Two-electron density-matrix bounds for CH₃NH, (7e, 7o)

The model geometry is Cs, with these bond lengths in Å: C–N 1.43; N–H1 1.03; C–H2, C–H4 1.11; C–H3 1.10. Angles: H3–C–N 111°, H2–C–N 112°, H1–N–C 107°. Dihedrals: H2–C–N–H1 59°, H3–C–N–H1 180°. H is the Coulomb Hamiltonian of 7 electrons in the 7 natural orbitals of a ²A″ CASSCF/cc-pVDZ solution, with 5 inner orbitals (5 a′) kept full. This finite model is defined by its integrals in double precision, and its lower bounds say nothing about the continuum.

Orbitals (Cs labels; main atomic weights):
1 (a′): σ(C–N, C–H); H2/H4 1s 32%, C 2s 30%, C 2p 20%
2 (a′): σ(C–N); C 2p 43%, N 2p 38%
3 (a″): σ(C–H2, C–H4); C 2p 54%, H2/H4 1s 41%
4 (a″): N 2p
5 (a′): σ*(C–N); C 2s 30%, N 2p 25%, C 2p 21%
6 (a″): σ*(C–H2, C–H4); H2/H4 1s 52%, C 2p 41%
7 (a′): σ*(C–N, C–H); C 2p 39%, H2/H4 1s 39%

The determinant Φ with occupations |2221000⟩ and unpaired spins up lies at −94.5955 hartree. E is H's lowest doublet eigenvalue, in millihartree (mEh) from there, and −E will be called the correlation energy. How closely does each positivity condition bound E, and what does it forbid?

Energy bounds are rounded outwards (lower ones down, upper ones up). The gaps and percentages that follow come from the printed numbers, and are rounded down where marked ≥.

⟨H⟩ is linear in the one- and two-electron density matrices (the moments), so its minimum under conditions that every state obeys is a lower bound, here certified in interval arithmetic. The minimizing moments are called the optimum. With annihilators a, occupations n = a†a and their total N, ⟨B†B⟩ ≥ 0 for any linear combination B of monomials aa (D), a†a† (Q) or a†a (G). For aaa (T1) or a†aa (T2), the three-electron terms cancel in ⟨B†B + BB†⟩ ≥ 0. With S_z = S = 1/2, the sum rules are ⟨X(N↑ − 4)⟩ = ⟨X(N↓ − 3)⟩ = ⟨XS₊⟩ = 0 for X = 1 or a†a. They fix 6 ↑↑, 12 ↑↓ and 3 ↓↓ electron pairs, and 3, 12 and 6 hole pairs. The 903 distinct moments fill blocks of these sizes.
operators | A′ | A″
D, Q, ΔS_z = 0 | 25 | 24
D, Q, ΔS_z = ±1 | 9 | 12
G, ΔS_z = 0 | 50 | 48
G, ΔS_z = ±1 | 25 | 24
T1, ΔS_z = ±1/2 | 72 | 75
T1, ΔS_z = ±3/2 | 16 | 19
T2, ΔS_z = ±1/2 | 244 | 246
T2, ΔS_z = ±3/2 | 72 | 75

H couples Φ by V = 115 mEh to a function with occupations |2201020⟩ that lies Δ = 1721 above it, so those two alone reach about Δ/2 − √(V² + Δ²/4) = −7.7. Full CI (392 ²A″ functions) gives a state Ψ with the leading weights |2221000⟩ 0.966, |2201020⟩ 0.0043, |2111011⟩ 0.0034, |1211110⟩ 0.0034, |2021200⟩ 0.0028, |1121101⟩ 0.0025 and occupations 1.982, 1.977, 1.977, 1.001, 0.023, 0.021, 0.020. Ψ proves E ≤ −62.7077 and is numerically exact, so a lower bound's gap to that is its own slack. Among cheaper upper bounds, CISD (85 functions) gives −61.09, CISDT (233 functions) gives −61.47 and CISDTQ (353 functions) gives −62.6931, with excitations counted by orbital occupations.

In the ladder, Pauli caps each spin orbital at one electron. An eigenvalue is the least value of a condition's mean square over B with coefficients of norm 1, and the last column has those below −10⁻⁵ of the next two conditions, at each optimum.
conditions | E ≥ | gap | gap over −E | seconds | eigenvalues
D | −2810 | 2747.2923 | 4381% | 0.3 | Q −2.4, G −8.7
D+Pauli | −2224 | 2161.2923 | 3447% | 0.3 | Q −1.0, G −4.5
DQ | −249.9 | 187.1923 | 299% | 0.3 | G −0.61, T1 −0.14
DG | −70.88 | 8.1723 | 13% | 0.4 | Q −0.016, T1 −0.016
DQG | −68.67 | 5.9623 | 9.5% | 0.5 | T1 −0.0040, T2 −0.0055
DQG+T1 | −63.816 | 1.1083 | 1.8% | 0.9 | T2 −0.00084
DQG+T2 | −62.8130 | 0.1053 | 0.17% | 5.9 | T1 −0.00002
DQG+T1+T2 | −62.8117 | 0.1040 | 0.17% | 6.6 | –

D alone lets orbital 1 [σ(C–N, C–H)] hold 3.28 electrons, and Pauli closes 21% of the D gap.

The D+Pauli optimum violates Q, for example on orbitals 1 [σ(C–N, C–H)], 2 [σ(C–N)], 3 [σ(C–H2, C–H4)] and 4 [N 2p]. Take B₁ = a†₂↑a†₄↑ and B₂ = a†₁↑a†₃↑.
rounded mean of | Ψ | D+Pauli
B₁†B₁ = (1−n₂↑)(1−n₄↑) = 1 − n₂↑ − n₄↑ + n₂↑n₄↑ | 0.000 | 0.293
B₂†B₂ = (1−n₁↑)(1−n₃↑) = 1 − n₁↑ − n₃↑ + n₁↑n₃↑ | 0.000 | 0.286
B₁†B₂ = a₄↑a₂↑a†₁↑a†₃↑ = a†₁↑a†₃↑a₄↑a₂↑ | 0.000 | −1.230
In the last column the cross term's size exceeds the Cauchy–Schwarz limit √(0.293×0.286) = 0.289. For B = B₁ + B₂, ⟨B†B⟩ = 0.293 + 0.286 − 2×1.230 = −1.881, against 0.000 in Ψ. In all, Q closes 91% of the D+Pauli gap. Imposing this 2×2 block alone gives E ≥ −2155, or 3.5% of the gain from Q. All of Q on these 4 orbitals gives E ≥ −916, or 66% of that gain.

The DQ optimum violates G, for example on orbitals 1 [σ(C–N, C–H)], 3 [σ(C–H2, C–H4)], 5 [σ*(C–N)] and 6 [σ*(C–H2, C–H4)]. Take B₁ = a†₅↑a₁↑, B₂ = a†₆↑a₃↑ and B₃ = a†₃↓a₆↓.
rounded mean of | Ψ | DQ
B₁†B₁ = n₁↑(1−n₅↑) = n₁↑ − n₁↑n₅↑ | 0.984 | 0.911
B₂†B₂ = n₃↑(1−n₆↑) = n₃↑ − n₃↑n₆↑ | 0.986 | 0.905
B₃†B₃ = (1−n₃↓)n₆↓ = n₆↓ − n₃↓n₆↓ | 0.008 | 0.042
B₁†B₂ = a†₁↑a₅↑a†₆↑a₃↑ = −a†₁↑a†₆↑a₅↑a₃↑ | 0.005 | 0.000
B₁†B₃ = a†₁↑a₅↑a†₃↓a₆↓ = a†₁↑a†₃↓a₆↓a₅↑ | −0.034 | −0.194
B₂†B₃ = a†₃↑a₆↑a†₃↓a₆↓ = a†₃↑a†₃↓a₆↓a₆↑ | −0.066 | −0.197
For B = B₁ + B₂ + 4B₃, the last column gives ⟨B†B⟩ = 0.911 + 0.905 + 16×0.042 + 2×0.000 − 8×0.194 − 8×0.197 = −0.640, against 1.308 in Ψ. In all, G closes 97% of the DQ gap. Imposing this 3×3 block alone gives E ≥ −247.3, or 1.4% of the gain from G. All of G on these 4 orbitals gives E ≥ −219.2, or 17% of that gain.

The DG optimum violates Q, for example on orbitals 3 [σ(C–H2, C–H4)] and 6 [σ*(C–H2, C–H4)]. Take B₁ = a†₆↑a†₆↓ and B₂ = a†₃↑a†₃↓.
rounded mean of | Ψ | DG
B₁†B₁ = (1−n₆↑)(1−n₆↓) = 1 − n₆↑ − n₆↓ + n₆↑n₆↓ | 0.9839 | 0.9835
B₂†B₂ = (1−n₃↑)(1−n₃↓) = 1 − n₃↑ − n₃↓ + n₃↑n₃↓ | 0.0058 | 0.0049
B₁†B₂ = a₆↓a₆↑a†₃↑a†₃↓ = a†₃↑a†₃↓a₆↓a₆↑ | −0.0655 | −0.0788
In the last column the cross term's size exceeds the Cauchy–Schwarz limit √(0.9835×0.0049) = 0.0694. For B = B₁ + 10B₂, ⟨B†B⟩ = 0.9835 + 100×0.0049 − 20×0.0788 = −0.1025, against 0.2539 in Ψ. In all, Q closes 27% of the DG gap. Imposing this 2×2 block alone gives E ≥ −70.85, or 1.4% of the gain from Q. All of Q on these 2 orbitals gives E ≥ −70.85, or 1.4% of that gain.

The DQG optimum violates T1, for example on orbitals 1 [σ(C–N, C–H)], 5 [σ*(C–N)] and 7 [σ*(C–N, C–H)]. Take B₁ = a₅↓a₅↑a₁↓ and B₂ = a₇↓a₅↑a₁↓ (braces are anticommutators).
rounded mean of | Ψ | DQG
{B₁†, B₁} = n₁↓n₅↑n₅↓ + (1−n₁↓)(1−n₅↑)(1−n₅↓) = 1 − n₁↓ − n₅↑ − n₅↓ + n₁↓n₅↑ + n₁↓n₅↓ + n₅↑n₅↓ | 0.0067 | 0.0041
{B₂†, B₂} = n₁↓n₅↑n₇↓ + (1−n₁↓)(1−n₅↑)(1−n₇↓) | 0.0050 | 0.0023
{B₁†, B₂} = [n₁↓n₅↑ − (1−n₁↓)(1−n₅↑)]a†₅↓a₇↓ = −(1 − n₁↓ − n₅↑)a†₅↓a₇↓ | 0.0037 | 0.0044
In the last column the cross term's size exceeds the Cauchy–Schwarz limit √(0.0041×0.0023) = 0.0031. For B = B₁ − B₂, ⟨B†B + BB†⟩ = 0.0041 + 0.0023 − 2×0.0044 = −0.0024, against 0.0043 in Ψ. In all, T1 closes 81% of the DQG gap. Imposing this 2×2 block alone gains next to nothing. All of T1 on these 3 orbitals gives E ≥ −68.63, or 0.8% of the gain from T1.

The DQG optimum violates T2, for example on orbitals 1 [σ(C–N, C–H)], 3 [σ(C–H2, C–H4)], 4 [N 2p], 5 [σ*(C–N)] and 6 [σ*(C–H2, C–H4)]. Take B₁ = a†₁↑a₆↓a₄↓ and B₂ = a†₅↑a₄↓a₃↓.
rounded mean of | Ψ | DQG
{B₁†, B₁} = (1−n₁↑)n₄↓n₆↓ + n₁↑(1−n₄↓)(1−n₆↓) = n₁↑ − n₁↑n₄↓ − n₁↑n₆↓ + n₄↓n₆↓ | 0.9802 | 0.9798
{B₂†, B₂} = n₃↓n₄↓(1−n₅↑) + (1−n₃↓)(1−n₄↓)n₅↑ | 0.0024 | 0.0007
{B₁†, B₂} = [n₄↓ + (1−n₄↓)]a†₅↑a†₆↓a₃↓a₁↑ = a†₅↑a†₆↓a₃↓a₁↑ | −0.0336 | −0.0414
In the last column the cross term's size exceeds the Cauchy–Schwarz limit √(0.9798×0.0007) = 0.0262. For B = B₁ + 16B₂, ⟨B†B + BB†⟩ = 0.9798 + 256×0.0007 − 32×0.0414 = −0.1658, against 0.5194 in Ψ. In all, T2 closes 98% of the DQG gap. Imposing this 2×2 block alone gains next to nothing. All of T2 on these 5 orbitals gives E ≥ −68.51, or 2.7% of the gain from T2.

T2 closes 91% of the DQG+T1 gap. Its eigenvalue −0.00084 at that optimum belongs to B = 0.26 n₆↑a₃↓ − 0.25 a†₃↑a₄↑a₃↓ − 0.25 n₃↑a₃↓ − 0.24 n₄↓a₃↓ + 0.23 n₇↑a₃↓ + …

The optima's moments, here and above, are uncertified. In this selection, n with no arrow counts both spins.
rounded mean of | Ψ | DQG+T1+T2 | DQG+T1 | DQG | DQ
n₁ | 1.982 | 1.982 | 1.982 | 1.979 | 1.871
n₂ | 1.977 | 1.976 | 1.975 | 1.974 | 1.859
n₃ | 1.977 | 1.976 | 1.976 | 1.973 | 1.844
n₄ | 1.001 | 1.001 | 1.002 | 1.001 | 1.015
n₅ | 0.023 | 0.023 | 0.024 | 0.024 | 0.139
n₆ | 0.021 | 0.022 | 0.022 | 0.025 | 0.142
n₇ | 0.020 | 0.020 | 0.020 | 0.023 | 0.130
a†₆↑a†₆↓a₃↓a₃↑ | −0.066 | −0.066 | −0.067 | −0.072 | −0.197
a†₅↑a†₅↓a₂↓a₂↑ | −0.053 | −0.053 | −0.053 | −0.054 | −0.078
a†₇↑a†₇↓a₂↓a₂↑ | −0.042 | −0.042 | −0.043 | −0.038 | −0.139

So −62.8117 ≤ E ≤ −62.7077. CISD provably holds at least 61.09/68.67 ≥ 88.9% of the correlation energy by DQG, and 61.09/62.8117 ≥ 97.2% by DQG+T1+T2.